Supersymmetric fermions on a graph of eight sites and 13 bonds

Spinless fermions may not occupy both ends of a bond, and the bonds are 1–2, 1–3, 2–3, 2–4, 3–4, 3–5, 3–6, 4–6, 5–6, 5–7, 5–8, 6–8, 7–8. Pᵢ projects on the states with all neighbours of i empty, and H = Σᵢ λᵢ²Pᵢ + Σ λᵢλⱼ(Pᵢc†ᵢcⱼPⱼ + h.c.), the second sum over bonds. Find the lowest eigenvalue E₀, and the particle numbers N at which it occurs, for
  (a) λ = (2, 1, 1, 2, 2, 1, 1, 1)
  (b) λ = (1, 1, 1, 1, 1, 1, 1, 1)
  (c) λ = (1, 3, 2, 1, 1, 2, 2, 2)
  (d) λ = (3, 2, 3, 1, 3, 2, 3, 1)

(a) Q = Σ λᵢcᵢPᵢ has Q² = 0 and QQ† + Q†Q = H. So H ≥ 0, and Q pairs every state of positive energy with one of the other parity. Counting configurations by N gives Witten's index 1 − 8 + 15 − 5 = 3, so E₀ = 0. With kets listing the occupied sites, created in ascending order, Q|i⟩ = λᵢ|∅⟩ and
  Q|14⟩ = −2|1⟩ + 2|4⟩; Q|15⟩ = −2|1⟩ + 2|5⟩; Q|16⟩ = −|1⟩ + 2|6⟩; Q|17⟩ = −|1⟩ + 2|7⟩; Q|18⟩ = −|1⟩ + 2|8⟩; Q|25⟩ = −2|2⟩ + |5⟩; Q|26⟩ = −|2⟩ + |6⟩; Q|27⟩ = −|2⟩ + |7⟩; Q|28⟩ = −|2⟩ + |8⟩; Q|37⟩ = −|3⟩ + |7⟩; Q|38⟩ = −|3⟩ + |8⟩; Q|45⟩ = −2|4⟩ + 2|5⟩; Q|47⟩ = −|4⟩ + 2|7⟩; Q|48⟩ = −|4⟩ + 2|8⟩; Q|67⟩ = −|6⟩ + |7⟩
  Q|145⟩ = 2|14⟩ − 2|15⟩ + 2|45⟩; Q|147⟩ = |14⟩ − 2|17⟩ + 2|47⟩; Q|148⟩ = |14⟩ − 2|18⟩ + 2|48⟩; Q|167⟩ = |16⟩ − |17⟩ + 2|67⟩; Q|267⟩ = |26⟩ − |27⟩ + |67⟩
On N = 1 to 3, Q has the ranks 1, 7, 5, whatever the λ, as rescaling each ket by the product of its λᵢ shows. A sector has as many zero-energy states as configurations, minus the ranks of Q into it and out of it. At N = 2 the number of zero-energy states is 15 − 7 − 5 = 3, such as −|15⟩ + 2|18⟩ + 4|25⟩ − 8|28⟩ − |45⟩ + 2|48⟩. On that state Q gives the coefficients 2 − 2 on |1⟩, −8 + 8 on |2⟩, 2 − 2 on |4⟩, −2 + 4 − 2 on |5⟩, 4 − 8 + 4 on |8⟩, and Q† gives 2 − 2 on |145⟩, −4 + 4 on |148⟩. All these sums vanish. So E₀ = 0, and it occurs only at N = 2.

(b) Now
  Q|14⟩ = −|1⟩ + |4⟩; Q|15⟩ = −|1⟩ + |5⟩; Q|16⟩ = −|1⟩ + |6⟩; Q|17⟩ = −|1⟩ + |7⟩; Q|18⟩ = −|1⟩ + |8⟩; Q|25⟩ = −|2⟩ + |5⟩; Q|26⟩ = −|2⟩ + |6⟩; Q|27⟩ = −|2⟩ + |7⟩; Q|28⟩ = −|2⟩ + |8⟩; Q|37⟩ = −|3⟩ + |7⟩; Q|38⟩ = −|3⟩ + |8⟩; Q|45⟩ = −|4⟩ + |5⟩; Q|47⟩ = −|4⟩ + |7⟩; Q|48⟩ = −|4⟩ + |8⟩; Q|67⟩ = −|6⟩ + |7⟩
  Q|145⟩ = |14⟩ − |15⟩ + |45⟩; Q|147⟩ = |14⟩ − |17⟩ + |47⟩; Q|148⟩ = |14⟩ − |18⟩ + |48⟩; Q|167⟩ = |16⟩ − |17⟩ + |67⟩; Q|267⟩ = |26⟩ − |27⟩ + |67⟩
On N = 1 to 3, Q has the ranks 1, 7, 5. At N = 2 the number of zero-energy states is 15 − 7 − 5 = 3, such as −|15⟩ + |18⟩ + 2|25⟩ − 2|28⟩ − |45⟩ + |48⟩. On that state Q gives the coefficients 1 − 1 on |1⟩, −2 + 2 on |2⟩, 1 − 1 on |4⟩, −1 + 2 − 1 on |5⟩, 1 − 2 + 1 on |8⟩, and Q† gives 1 − 1 on |145⟩, −1 + 1 on |148⟩. All these sums vanish. So E₀ = 0, and it occurs only at N = 2.

(c) Now
  Q|14⟩ = −|1⟩ + |4⟩; Q|15⟩ = −|1⟩ + |5⟩; Q|16⟩ = −2|1⟩ + |6⟩; Q|17⟩ = −2|1⟩ + |7⟩; Q|18⟩ = −2|1⟩ + |8⟩; Q|25⟩ = −|2⟩ + 3|5⟩; Q|26⟩ = −2|2⟩ + 3|6⟩; Q|27⟩ = −2|2⟩ + 3|7⟩; Q|28⟩ = −2|2⟩ + 3|8⟩; Q|37⟩ = −2|3⟩ + 2|7⟩; Q|38⟩ = −2|3⟩ + 2|8⟩; Q|45⟩ = −|4⟩ + |5⟩; Q|47⟩ = −2|4⟩ + |7⟩; Q|48⟩ = −2|4⟩ + |8⟩; Q|67⟩ = −2|6⟩ + 2|7⟩
  Q|145⟩ = |14⟩ − |15⟩ + |45⟩; Q|147⟩ = 2|14⟩ − |17⟩ + |47⟩; Q|148⟩ = 2|14⟩ − |18⟩ + |48⟩; Q|167⟩ = 2|16⟩ − 2|17⟩ + |67⟩; Q|267⟩ = 2|26⟩ − 2|27⟩ + 3|67⟩
On N = 1 to 3, Q has the ranks 1, 7, 5. At N = 2 the number of zero-energy states is 15 − 7 − 5 = 3, such as −6|15⟩ + 3|18⟩ + 4|25⟩ − 2|28⟩ − 6|45⟩ + 3|48⟩. On that state Q gives the coefficients 6 − 6 on |1⟩, −4 + 4 on |2⟩, 6 − 6 on |4⟩, −6 + 12 − 6 on |5⟩, 3 − 6 + 3 on |8⟩, and Q† gives 6 − 6 on |145⟩, −3 + 3 on |148⟩. All these sums vanish. So E₀ = 0, and it occurs only at N = 2.

(d) Now
  Q|14⟩ = −|1⟩ + 3|4⟩; Q|15⟩ = −3|1⟩ + 3|5⟩; Q|16⟩ = −2|1⟩ + 3|6⟩; Q|17⟩ = −3|1⟩ + 3|7⟩; Q|18⟩ = −|1⟩ + 3|8⟩; Q|25⟩ = −3|2⟩ + 2|5⟩; Q|26⟩ = −2|2⟩ + 2|6⟩; Q|27⟩ = −3|2⟩ + 2|7⟩; Q|28⟩ = −|2⟩ + 2|8⟩; Q|37⟩ = −3|3⟩ + 3|7⟩; Q|38⟩ = −|3⟩ + 3|8⟩; Q|45⟩ = −3|4⟩ + |5⟩; Q|47⟩ = −3|4⟩ + |7⟩; Q|48⟩ = −|4⟩ + |8⟩; Q|67⟩ = −3|6⟩ + 2|7⟩
  Q|145⟩ = 3|14⟩ − |15⟩ + 3|45⟩; Q|147⟩ = 3|14⟩ − |17⟩ + 3|47⟩; Q|148⟩ = |14⟩ − |18⟩ + 3|48⟩; Q|167⟩ = 3|16⟩ − 2|17⟩ + 3|67⟩; Q|267⟩ = 3|26⟩ − 2|27⟩ + 2|67⟩
On N = 1 to 3, Q has the ranks 1, 7, 5. At N = 2 the number of zero-energy states is 15 − 7 − 5 = 3, such as −3|15⟩ + 9|18⟩ + 5|25⟩ − 15|28⟩ − |45⟩ + 3|48⟩. On that state Q gives the coefficients 9 − 9 on |1⟩, −15 + 15 on |2⟩, 3 − 3 on |4⟩, −9 + 10 − 1 on |5⟩, 27 − 30 + 3 on |8⟩, and Q† gives 3 − 3 on |145⟩, −9 + 9 on |148⟩. All these sums vanish. So E₀ = 0, and it occurs only at N = 2.